Ising model on the stacked honeycomb lattice, with J₁, J₂, J₃, J₃′, J₄ and h

The infinite stacked honeycomb lattice consists of the integer points (x, y, z) with x − y not divisible by 3, with metric R² = x² + xy + y² + 2z². Each site has a spin σ = ±1, and H = Σ J σᵢσⱼ − Σ h σᵢ, counting each pair once, with couplings labelled by symmetry class.

class | R² | example | pairs per site
1 | 1 | (1,0,0) to (0,1,0) | 3/2
2 | 2 | (1,0,0) to (1,0,1) | 1
3 | 3 | (0,1,0) to (1,0,1), Δz = ±1 | 3
3′ | 3 | (2,0,0) to (0,1,0), Δz = 0 | 3
4 | 4 | (−1,0,0) to (1,0,0) | 3/2

Bound the ground-state energy per site, E₀, for (J₁, J₂, J₃, J₃′, J₄, h) = (8, 5, 4, 4, 2, 43), (20, 4, 10, 5, −2, 153), (6, −3, 3, 3, −2, 19) and (20, −11, 8, 7, −4, 58).

With spatial averages M = ⟨σ⟩ and C = ⟨σᵢσⱼ⟩, the energy per site is E = (3/2)J₁C₁ + J₂C₂ + 3J₃C₃ + 3J₃′C₃′ + (3/2)J₄C₄ − hM. An inequality that holds in every state of a small cluster can be averaged over all the cluster's symmetry images. That makes it a linear constraint on these moments in any configuration, periodic or not. Below, a, b, c, … are the values on a cluster's sites, in order, and brackets give the classes of their pairs. Each step adds a constraint that the last optimum violates, and minimizes E again. The steps were picked from a wider search, with the final certificate known.

For (8, 5, 4, 4, 2, 43), E = −43M + 12C₁ + 5C₂ + 12C₃ + 12C₃′ + 3C₄. Term by term, E ≥ −87 at the moments (M, C₁, C₂, C₃, C₃′, C₄) = (1, −1, −1, −1, −1, −1).
On the pair a (2,0,0), b (0,1,0) [in class 3′], L₁ = ⟨(1−a)(1−b)⟩ = 1 − 2M + C₃′ ≥ 0. It was −2 at the last optimum; now linear programming gives E ≥ −63 at (1, −1, −1, −1, 1, −1).
On (1,0,0), (0,1,0) [in class 1], L₂ = ⟨(1−a)(1−b)⟩ = 1 − 2M + C₁ ≥ 0. It was −2; now E ≥ −44 at (0, −1, −1, −1, −1, −1).
On the regular tetrahedron a (1,−1,0), b (2,0,0), c (0,1,0), d (1,0,1) [ad, bd, cd in class 3; ab, ac, bc in 3′], ⟨(a+b+c+d−1)²⟩ = 5 − 8M + 6C₃ + 6C₃′ ≥ 1, as the sum is odd, so L₃ = 2 − 4M + 3C₃ + 3C₃′ ≥ 0. It was −4; now E ≥ −31 at (1, 1, −1, −1/3, 1, −1).
On (−1,0,0), (1,0,0) [in class 4], L₄ = ⟨(1−a)(1−b)⟩ = 1 − 2M + C₄ ≥ 0. It was −2; now E ≥ −28 at (0, −1, −1, −1, 1/3, −1).
On the rectangle a (1,0,0), b (0,1,0), c (1,0,1), d (0,1,1) [ab, cd in 1; ac, bd in 2; ad, bc in 3], ⟨(a+b+c+d−1)²⟩ = 5 − 8M + 4C₁ + 4C₂ + 4C₃ ≥ 1, so L₅ = 1 − 2M + C₁ + C₂ + C₃ ≥ 0. It was −2; now E ≥ −74/3 at (0, −1, −1/3, 1/3, −1, −1).
On the rectangle a (0,−1,0), b (−1,0,0), c (1,0,0), d (0,1,0) [ab, cd in 1; ac, bd in 3′; ad, bc in 4], ⟨(a+b+c+d−1)²⟩ = 5 − 8M + 4C₁ + 4C₃′ + 4C₄ ≥ 1, so L₆ = 1 − 2M + C₁ + C₃′ + C₄ ≥ 0. It was −2; now E ≥ −43/2 at (1/2, 0, 0, 0, 0, 0).
On a (1,−1,0), b (1,0,0), c (2,0,0), d (0,1,0), e (1,0,1) [ab, bc, bd in 1; be in 2; ae, ce, de in 3; ac, ad, cd in 3′], ⟨(a+b+c+d+e−2)²⟩ = 9 − 20M + 6C₁ + 2C₂ + 6C₃ + 6C₃′ ≥ 1, so L₇ = 4 − 10M + 3C₁ + C₂ + 3C₃ + 3C₃′ ≥ 0. It was −1; now E ≥ −204/11 at (4/11, 3/11, −7/11, 1/11, −3/11, −3/11).
On (1,0,0), (1,0,1) [in class 2], L₈ = ⟨(1−a)(1−b)⟩ = 1 − 2M + C₂ ≥ 0. It was −4/11; now E ≥ −55/3 at (1/3, 1/9, −1/3, −1/9, −1/9, −1/3).
The certificate is E + 55/3 = (5/12)L₃ + (7/4)L₄ + (5/4)L₅ + (5/4)L₆ + (19/6)L₇ + (7/12)L₈, in which no term is negative. From above, a search of periodic cells suggests σ = −1 only at (1,0,0), (0,1,0), (3,2,0), (0,1,2), with periods (1,1,1), (1,−2,1), (4,−2,−2) (12-site cell). Per cell 8 of 18, 8 of 12, 20 of 36, 20 of 36 and 12 of 18 pairs are antiparallel, which matches the optimum, so E₀ = −55/3.
Relative to the ordering energy (a uniformly random configuration’s energy minus this one’s), 55/3, the gap went 375%, 244%, 140%, 69%, 53%, 35%, 17%, 1.2%, 0, and dropping one constraint reopens it to 9.1% (L₃), 15% (L₄), 9.1% (L₅), 9.1% (L₆), 17% (L₇) or 1.2% (L₈). For general couplings the multipliers are (2J₂ + 8J₃ + 8J₃′ + 3J₄ − 4J₁ − h)/12 on L₃, (4J₃ + 3J₄ + h − 2J₁ − 2J₂ − 8J₃′)/4 on L₄, (2J₁ + 2J₂ + 8J₃ − 4J₃′ + 3J₄ − h)/4 on L₅, (2J₁ + 2J₂ − 4J₃ + 8J₃′ + 3J₄ − h)/4 on L₆, (J₁ − 2J₂ − 2J₃ − 2J₃′ − 3J₄ + h)/6 on L₇ and (10J₂ + 16J₃′ + h − 8J₁ − 20J₃ − 3J₄)/12 on L₈. Varying h alone, the proof holds for 36 ≤ h ≤ 48. Above 48 the structure is beaten by σ = −1 only at (1,0,0), (0,1,0), with periods (1,1,1), (1,1,−1), (−3,3,1) (8-site cell), with moments (1/2, 1/3, 0, 0, 0, 0).

For (20, 4, 10, 5, −2, 153), E = −153M + 30C₁ + 4C₂ + 30C₃ + 15C₃′ − 3C₄. With L₁ to L₈, E ≥ −117 at (1, 1, 1, −1/3, 1, 1).
On (0,1,0), (1,0,1) [in class 3], L₉ = ⟨(1−a)(1−b)⟩ = 1 − 2M + C₃ ≥ 0. It was −4/3; now E ≥ −79 at (3/5, 1/5, 1/5, 1/5, 1/5, 1).
On a (1,0,0), b (2,0,0), c (0,1,0), d (2,1,0), e (1,0,1), f (0,1,1), g (0,2,1) [ab, ac, bd, ef, fg in 1; ae, cf in 2; af, be, ce, cg in 3; ad, bc, eg in 3′; cd in 4; ag, bf, de, dg in a further class 5, with R² = 5; bg, df in a further class 6, with R² = 6], ⟨(a+b+2c−d+e+f+g−3)²⟩ = 19 − 36M + 8C₁ + 6C₂ + 12C₃ + 4C₃′ − 4C₄ ≥ 1, so L₁₀ = 9 − 18M + 4C₁ + 3C₂ + 6C₃ + 2C₃′ − 2C₄ ≥ 0. It was −4/5; now E ≥ −236/3 at (2/3, 1/3, 1/3, 1/3, 1/3, 1).
On a (1,−1,0), b (1,0,0), c (2,0,0), d (0,1,0), e (0,2,0), f (1,−1,1), g (1,0,1), k (2,0,1), l (0,1,1), add these lines, whose means follow the arrows:
  −e − 4c − 5(a + b + d + f + g + k + l) → −40M
  ab + bd + fg + gk + gl → 5C₁
  af + bg + ck + dl → 4C₂
  6el + ag + bf + bk + bl + cg + dg → 12C₃
  ac + ad + be + cd + fk + fl + kl → 7C₃′
  −6ce → −6C₄
  ak + al + cf + df + dk − 5cl → 0, in class 5
Over 2⁹ states the least sum is −22, so L₁₁ = 22 − 40M + 5C₁ + 4C₂ + 12C₃ + 7C₃′ − 6C₄ ≥ 0. It was −4/3; now E ≥ −313/4 at (3/4, 1/2, 1/2, 1/2, 1/2, 1).
The certificate is E + 313/4 = (205/16)L₁ + (455/16)L₂ + (11/4)L₈ + (105/4)L₉ + (5/16)L₁₁ + (9/8)(1 − C₄). Take σ = −1 only at (0,1,0), (2,1,0), with periods (0,0,2), (2,2,0), (−2,4,0) (16-site cell). Per cell 6 of 24, 4 of 16, 12 of 48, 12 of 48 and 0 of 24 pairs are antiparallel, which matches the optimum, so E₀ = −313/4.
Relative to the ordering energy, 313/4, the gap went 50%, 0.96%, 0.53%, 0, and dropping one constraint reopens it to 9.4% (L₁), 38% (L₂), 3.5% (L₈), 13% (L₉) or 0.53% (L₁₁). The simpler choice of σ = +1 everywhere has moments (1, 1, 1, 1, 1, 1), so the certificate's nonzero term is L₁₁ = 4, and it lies (5/16)·4 = 5/4 above the lower bound.

For (6, −3, 3, 3, −2, 19), E = −19M + 9C₁ − 3C₂ + 9C₃ + 9C₃′ − 3C₄. With L₁ to L₁₁, E ≥ −21 at (0, −1, 1, −1, 1/3, 1).
On (2,0,0), (0,1,0), (1,0,1) [ac, bc in 3; ab in 3′], (a+b+c)² ≥ 1 gives L₁₂ = 1 + 2C₃ + C₃′ ≥ 0. It was −2/3, but (0, −1, 1, −1/3, −1/3, 1) still reaches −21.
On (−1,0,0), (1,0,0), (0,1,0) [bc in 1; ac in 3′; ab in 4], (b+c−a)² ≥ 1 gives L₁₃ = 1 + C₁ − C₃′ − C₄ ≥ 0. It was −2/3, but (0, −1, 1, 1/3, −1, 1) still reaches −21.
On (2,0,0), (0,1,0), (1,2,0) [all pairs in class 3′], (a+b+c)² ≥ 1 gives L₁₄ = 1 + 3C₃′ ≥ 0. It was −2; now E ≥ −19 at (0, −1, 1, −1/3, −1/3, 1/3).
On a (2,−2,0), b (0,−1,0), c (1,−1,0), d (3,−1,0), e (1,0,0), f (2,0,0), g (−1,1,0), k (0,1,0), l (2,1,0), m (0,2,0), add:
  −(a + b + d + g + l + m) − 2(c + f + k) − 4e → −16M
  3(ac + bc + df + fl + gk + km) + 2(ce + ef + ek) → 24C₁
  2(ab + dl + gm) + ae + be + de + eg + el + em − 2(ad + bg + lm) → 6C₃′
  −(af + bk + cd + cg + fm + kl) → −6C₄
Over 2¹⁰ states the least sum is −16, so L₁₅ = 8 − 8M + 12C₁ + 3C₃′ − 3C₄ ≥ 0. It was −6; now E ≥ −16 at (5/11, −1/11, 1, 1/33, −1/11, 1).
The certificate is E + 16 = (3/2)L₂ + 3L₃ + (3/2)L₁₃ + (1/2)L₁₅ + 3(1 − C₂). Take σ = −1 only at (0,−1,0), (5,0,0), (0,1,0), (2,1,0), (1,3,0), (1,5,0), with periods (0,0,1), (3,3,0), (−3,6,0) (18-site cell). Per cell 18 of 27, 0 of 18, 36 of 54, 24 of 54 and 6 of 27 pairs are antiparallel, and the moments are (1/3, −1/3, 1, −1/3, 1/9, 5/9), so E₀ = −16.
Relative to the ordering energy, 16, the gap went 31%, 31%, 31%, 19%, 0, and dropping one constraint reopens it to 14% (L₃), 2.5% (L₁₃) or 19% (L₁₅). Dropping just L₂ costs nothing. The simpler choice of σ = −1 only where 2x − 5y ≡ 1, 2, 5, 13, 16, 17 mod 24 (16-site cell) has moments (1/4, −1/2, 1, −1/2, 1/6, 1/6), so the certificate's nonzero term is L₁₃ = 1/6, and it lies (3/2)·(1/6) = 1/4 above the lower bound.

For (20, −11, 8, 7, −4, 58), E = −58M + 30C₁ − 11C₂ + 24C₃ + 21C₃′ − 6C₄. With L₁ to L₁₅, E ≥ −252/5 at (1/5, −3/5, 1, −3/5, 1/5, −1/15).
On a (1,0,0), b (2,0,0), c (0,1,0), d (0,2,0) [ab, ac, cd in 1; ad, bc in 3′; bd in 4], ⟨(a+b+c+d−1)²⟩ = 5 − 8M + 6C₁ + 4C₃′ + 2C₄ ≥ 1, so L₁₆ = 2 − 4M + 3C₁ + 2C₃′ + C₄ ≥ 0. It was −4/15; now E ≥ −1756/35 at (1/5, −59/105, 1, −3/5, 1/5, 3/35).
On (1,0,0), (0,1,0), (1,0,1) [ab in 1; ac in 2; bc in 3], (b+c−a)² ≥ 1 gives L₁₇ = 1 − C₁ − C₂ + C₃ ≥ 0. It was −4/105; now E ≥ −50 at (1/4, −1/2, 1, −1/2, 1/6, 1/6).
The certificate is E + 50 = (7/2)L₃ + 9L₉ + (5/2)L₁₅ + (3/2)L₁₆ + (9/2)L₁₇ + (13/2)(1 − C₂). Take σ = −1 only where 2x − 5y ≡ 1, 2, 5, 13, 16, 17 mod 24 (16-site cell). Per cell 18 of 24, 0 of 16, 36 of 48, 20 of 48 and 10 of 24 pairs are antiparallel, which matches the optimum, so E₀ = −50.
Relative to the ordering energy, 50, the gap went 0.80%, 0.34%, 0, and dropping one constraint reopens it to 0.80% (L₃), 4.0% (L₁₅), 0.80% (L₁₆) or 0.34% (L₁₇). Dropping just L₉ costs nothing. As C₃′ = 1/6 + (11/24)L₃ − (1/2)L₉ − (1/24)L₁₅ − (1/8)L₁₆ − (7/8)L₁₇ + (7/8)(1 − C₂), any configuration within ε of E₀ has 1/6 − (7/36)ε ≤ C₃′ ≤ 1/6 + (7/52)ε.

The searches whose results were kept took 0.7 s.